Two-sided bounds on the π ionization energies of 1,2,4-oxadiazole

1,2,4-Oxadiazole, C₂H₂N₂O, is the planar ring O–N–CH–N–CH, numbered 1 to 5 in that order. The ring atoms lie on a circle in the yz plane, with z pointing from its centre to O1 and numbers increasing from +z towards +y, and outside bonds are radial. It has O1–N2 = 1.37, N2–C3 = 1.31, C3–N4 = 1.37, N4–C5 = 1.29, C5–O1 = 1.34 and C–H = 1.09 Å. Ĥ is the Coulomb Hamiltonian of 6 π electrons (30 more are frozen) in 5 orbitals: π₁² π₂² π₃² of Hartree–Fock (RHF) in cc-pVDZ, and the 2 virtual π combinations closest to the STO-3G space. Its rounded integrals define a finite-basis problem, not the continuum one. Energies are in eV, with totals counted from E(RHF) = −260.609 Eh. The Fock levels are π₁ −18.75 (51% on O1), π₂ −12.84 (39% on N4), π₃ −11.10 (44% on N2), π₄ 5.25 (35% on C5) and π₅ 8.24. Percentages are uncertified weights of orbitals on atoms and, below, of vectors in excitations i → a of the RHF determinant (only the largest are listed).

ψ is the lowest of 50 ¹A′ states (in Cs). Bound the vertical ionization energies I₁ ≤ I₂ ≤ …, counted within each symmetry, to ²A″ states of C₂H₂N₂O⁺ in the same orbitals, with trial spaces of up to n + 1 holes and n particles (1h, 2h1p, …) and sharp floors under higher levels. Bounds are rounded outwards. Widths are taken from the printed bounds; other table entries, intermediate steps and diagnostics use unrounded values.

As exceptions, the intervals for I + ε and comparisons between bounds come from the printed numbers. In the tables, the Ritz value θ₁ is an upper bound, and so is rounded up.

A converged Temple bound fixes ψ's energy at −1.5169. Counted from there, Ritz values θ_j are upper bounds on I_j. Let W be the Gram matrix of their residuals, with W₁₁ = σ₁². Let β_m be level m + 1, rounded down after an untimed diagonalization and proved by a Cholesky factorization, so that I_(m+1) ≥ β_m. If θ_m < β_m, the eigenvalues of the m×m matrix θ_j δ_jk − W_jk/√((β_m − θ_j)(β_m − θ_k)) are lower bounds on I₁ to I_m (Lehmann; Temple for m = 1).

²A″ has 75 states, beginning with 90% π₃ hole, 88% π₂ hole, 56% π₁ hole and 37% π₂ π₃ → π₄, and β₁ = 12.36, β₂ = 16.49 and β₃ = 19.21. The bare π₃ hole has θ = 11.095 + 1.517, and 33% of its variance is from 2h1p terms; its largest part is 14% π₁ π₃ → π₄. At 3h2p, θ₁ = 11.243, θ₂ = 12.429, W₁₁ = 1.684, W₂₂ = 2.649 and |W₁₂| = 0.3853. Temple gives I₁ ≥ 11.243 − 1.684/(12.36 − 11.243) ≈ 9.73. For m = 2 the diagonal is 11.243 − 1.684/5.247 = 10.92 and 12.429 − 2.649/4.061 = 11.78, and the coupling 0.3853/√(5.247×4.061) = 0.0835, so I₁ ≥ 10.91 and I₂ ≥ 11.78.
space | size | ms | θ₁ | σ₁ | I₁ ≥ (m = 1) | I₁ ≥ (m = 2) | I₁ ≥ (m = 3) | I₂ without β₁ | I₃ without β₂
1h | 3 | 1 | 12.62 | 5.23 | – | −3.92 | – | [5.57, 14.36] | ≤ 20.27
2h1p | 21 | 1 | 11.94 | 4.37 | −33.56 | 4.98 | 1.22 | [8.96, 13.47] | [9.69, 17.76]
3h2p | 54 | 1 | 11.25 | 1.30 | 9.73 | 10.91 | 11.02 | [12.00, 12.43] | [14.96, 16.62]
4h3p | 72 | 1 | 11.203 | 0.533 | 10.957 | 11.148 | 11.167 | [12.25, 12.38] | [16.08, 16.52]
At 4h3p, m = 3 is 6.8 times as tight as Temple.

The best bounds, including those from β, compare with Koopmans' theorem (ε is the Fock level, as rounded) as follows, for the distinct tabulated levels enclosed to within 2 eV:
state | largest part | I | width/I | Koopmans' −ε | I + ε
1 ²A″ | 90% π₃ hole | [11.167, 11.203] | 0.32% | 11.10 | [0.067, 0.103]
2 ²A″ | 88% π₂ hole | [12.36, 12.38] | 0.16% | 12.84 | [−0.48, −0.46]
3 ²A″ | 56% π₁ hole | [16.49, 16.52] | 0.18% | 18.75 | [−2.26, −2.23]